Band minimum with Rashba spin–orbit coupling, in a hexagonal lattice with plane group p3

A spin-½ particle in the infinite plane has H = p² + p₁σy − p₂σx + V, where p₁ and p₂ are the components of −i∇ along ∇x and across it (on the side of ∇y), and

V = −0.2 C₁ + 0.1 C₂ + 0.1 C₃ − 0.1 C₄
C₁ = cos x + cos y + cos(x − y)
C₂ = sin x − sin y − sin(x − y)
C₃ = sin(2x − y) − sin(x − 2y) − sin(x + y)
C₄ = cos 2x + cos 2y + cos(2x − 2y)

The coordinates are the phases bᵢ·r of the cell's reciprocal basis, so ∇² = ∂x² + ∂x∂y + ∂y², with energies in units of ħ²b₁²/2m. Reciprocal vectors G = (h, j) have integer entries, and |G|² = h² + hj + j². Bound its least energy E₁ over all Bloch vectors.

Bounds are rounded outwards (lower ones down, upper ones up), and squared distances are rounded up. Percentages come from the printed numbers.

Term by term V ≥ −(0.2×3 + 0.1×3 + 0.1×3 + 0.1×3) = −1.5, and subdividing the cell proves V ≥ v = −0.901. First bound E₀, the least energy of p² + V, whose eigenfunction is positive and so fully symmetric.

function | t = p² | mean square
f₁ = 1 | 0 | 1
f₂ = cos x + cos y + cos(x − y) | 1 | 3/2
f₃ = sin x − sin y − sin(x − y) | 1 | 3/2
f₄ = cos(2x − y) + cos(x − 2y) + cos(x + y) | 3 | 3/2
f₅ = sin(2x − y) − sin(x − 2y) − sin(x + y) | 3 | 3/2
f₆ = cos 2x + cos 2y + cos(2x − 2y) | 4 | 3/2
f₇ = sin 2x − sin 2y − sin(2x − 2y) | 4 | 3/2
f₈ = cos(3x − y) + cos(2x − 3y) + cos(x + 2y) | 7 | 3/2
f₉ = sin(3x − y) − sin(2x − 3y) − sin(x + 2y) | 7 | 3/2
f₁₀ = cos(3x − 2y) + cos(2x + y) + cos(x − 3y) | 7 | 3/2
f₁₁ = sin(3x − 2y) − sin(2x + y) − sin(x − 3y) | 7 | 3/2
f₁₂ = cos 3x + cos 3y + cos(3x − 3y) | 9 | 3/2

C₁f₁ = f₂
C₂f₁ = f₃
C₃f₁ = f₅
C₄f₁ = f₆
Vf₁ = −0.2 f₂ + 0.1 f₃ + 0.1 f₅ − 0.1 f₆
C₁f₂ = (3/2) f₁ + f₂ + f₄ + (1/2) f₆
C₂f₂ = −f₃ + (1/2) f₇
C₃f₂ = (1/2) f₉ + (1/2) f₁₁
C₄f₂ = (1/2) f₂ + f₄ + (1/2) f₈ + (1/2) f₁₀ + (1/2) f₁₂
Vf₂ = −0.3 f₁ − 0.25 f₂ − 0.1 f₃ − 0.3 f₄ − 0.1 f₆ + 0.05 f₇ − 0.05 f₈ + 0.05 f₉ − 0.05 f₁₀ + 0.05 f₁₁ − 0.05 f₁₂

Orthogonal to f₁ and f₂, p² + V ≥ t + v ≥ 1 − 0.901 = 0.099. So E = −0.127 is a lower bound if the Schur complement of p² + V − E on f₁ and f₂ is nonnegative. Each other function lowers that by at most the product of its couplings over t + v − E, which leaves [[a, b], [b, c]], with
a = 0.127 − 0.015/0.226 − 0.015/2.226 − 0.015/3.226 ≥ 0.0492
c = 1.3155 − 0.015/0.226 − 0.135/2.226 − 0.01875/3.226 − 0.015/6.226 − 0.00375/8.226 ≥ 1.1798
|b| = |−0.3 + 0.015/0.226 − 0.015/3.226| ≤ 0.2383
As a > 0 and ac ≥ b², E₀ ≥ −0.127. From above, f₁ + u f₂ has energy (−0.6 u + 1.125 u²)/(1 + 1.5 u²), and u = 0.24 gives E₀ ≤ −0.072. More functions give −0.0917 ≤ E₀ ≤ −0.0916.

Without V the least energy is min [p² − |p|] = −0.25, so E₁ ≥ −1.151. Multiplying the minimizing spinor plane wave by that eigenfunction gives E₁ ≤ E₀ − 0.25 ≤ −0.341. Completing squares, H = (p₁ + 0.5σy)² + (p₂ − 0.5σx)² − 0.5 + V. A gauge field, even a matrix one, can't bring the kinetic energy below that of the spinor's modulus, so this diamagnetic inequality gives E₁ ≥ E₀ − 0.5 ≥ −0.592. Or give a share s of p² to the spin terms and the rest to V, and add the two parts' least energies. These rows include the best of s = 0.1, 0.2, …, 0.9:

s | spin part ≥ | lattice part ≥ | E₁ ≥
0.4 | −0.625 | −0.159 | −0.784
0.6 | −0.417 | −0.237 | −0.654
0.8 | −0.313 | −0.386 | −0.699

V's symmetries, with the spin turned to match, and time reversal leave 1/6 of the zone, a triangle with corners Γ = (0, 0), K′ = (2/3, −1/3) and K = (1/3, 1/3). Keep 146 spinor waves, and use H ≥ p² − |p| − 0.901 on the rest, with |p| ≥ |G| − max |k|, in a Schur complement at energy 0.4, to get a lower matrix. Cut the domain into cells, and let μ be the lower matrix's least eigenvalue at k, which is at most the lowest band there. For any point c, μ − |k − c|² is concave in k, so its least value at the corners bounds the whole cell. With rounded entries, eight triangles give E₁ ≥ −0.439:

corners | μ there | c | squared distance to c | least difference
Γ, (1/3, −1/6), (1/6, 1/6) | −0.326, −0.387, −0.387 | (0.25, 0) | 0.063, 0.021, 0.021 | −0.408
(1/6, 1/6), (1/3, −1/6), (1/3, 1/12) | −0.387, −0.387, −0.404 | (0.32, 0) | 0.026, 0.026, 0.009 | −0.413
(1/6, 1/6), (1/3, 1/12), K | −0.387, −0.404, −0.425 | (0.32, 0.26) | 0.047, 0.030, 0.007 | −0.434
(1/3, −1/6), (1/2, −1/4), (1/2, 0) | −0.387, −0.416, −0.407 | (0.5, −0.14) | 0.033, 0.013, 0.020 | −0.429
(1/3, −1/6), (1/2, 0), (1/3, 1/12) | −0.387, −0.407, −0.404 | (0.43, −0.06) | 0.032, 0.013, 0.017 | −0.421
(1/3, 1/12), (1/2, 0), K | −0.404, −0.407, −0.425 | (0.4, 0.2) | 0.026, 0.030, 0.014 | −0.439
(1/2, −1/4), (7/12, −1/6), (1/2, 0) | −0.416, −0.418, −0.407 | (0.5, −0.14) | 0.013, 0.006, 0.020 | −0.429
(1/2, −1/4), K′, (7/12, −1/6) | −0.416, −0.425, −0.418 | (0.62, −0.28) | 0.012, 0.003, 0.011 | −0.429

Ritz's value at K gives E₁ ≤ −0.42456. The slack is the distance to the best upper bound, as a share of E₀ − E₁ ≈ 0.333. Now bisect the worst cell repeatedly, each half keeping its parent's bound if that is better. Here the corner values and distances aren't rounded.

method | E₁ ≥ | slack | time
diamagnetic | −0.592 | 50% | –
sharing, s = 0.6 | −0.654 | 69% | –
one triangle | −0.513 | 27% | 27 ms
eight triangles | −0.438 | 4.0% | 0.3 s
30 triangles | −0.42468 | 0.036% | 1.1 s

So −0.42468 ≤ E₁ ≤ −0.42456. At Γ the band is at least −0.326, so the minimum isn't there. The spin terms gain between 1.33 and 1.34 times what they do without V. At other couplings:

spin–orbit terms times | E₀ − E₁ | without V | a near-best k
0.5 | [0.075, 0.076] | 0.063 | (0.30, −0.14)
1 | [0.332, 0.334] | 0.250 | (0.33, 0.33)
1.5 | [0.702, 0.703] | 0.563 | (0.28, −0.13)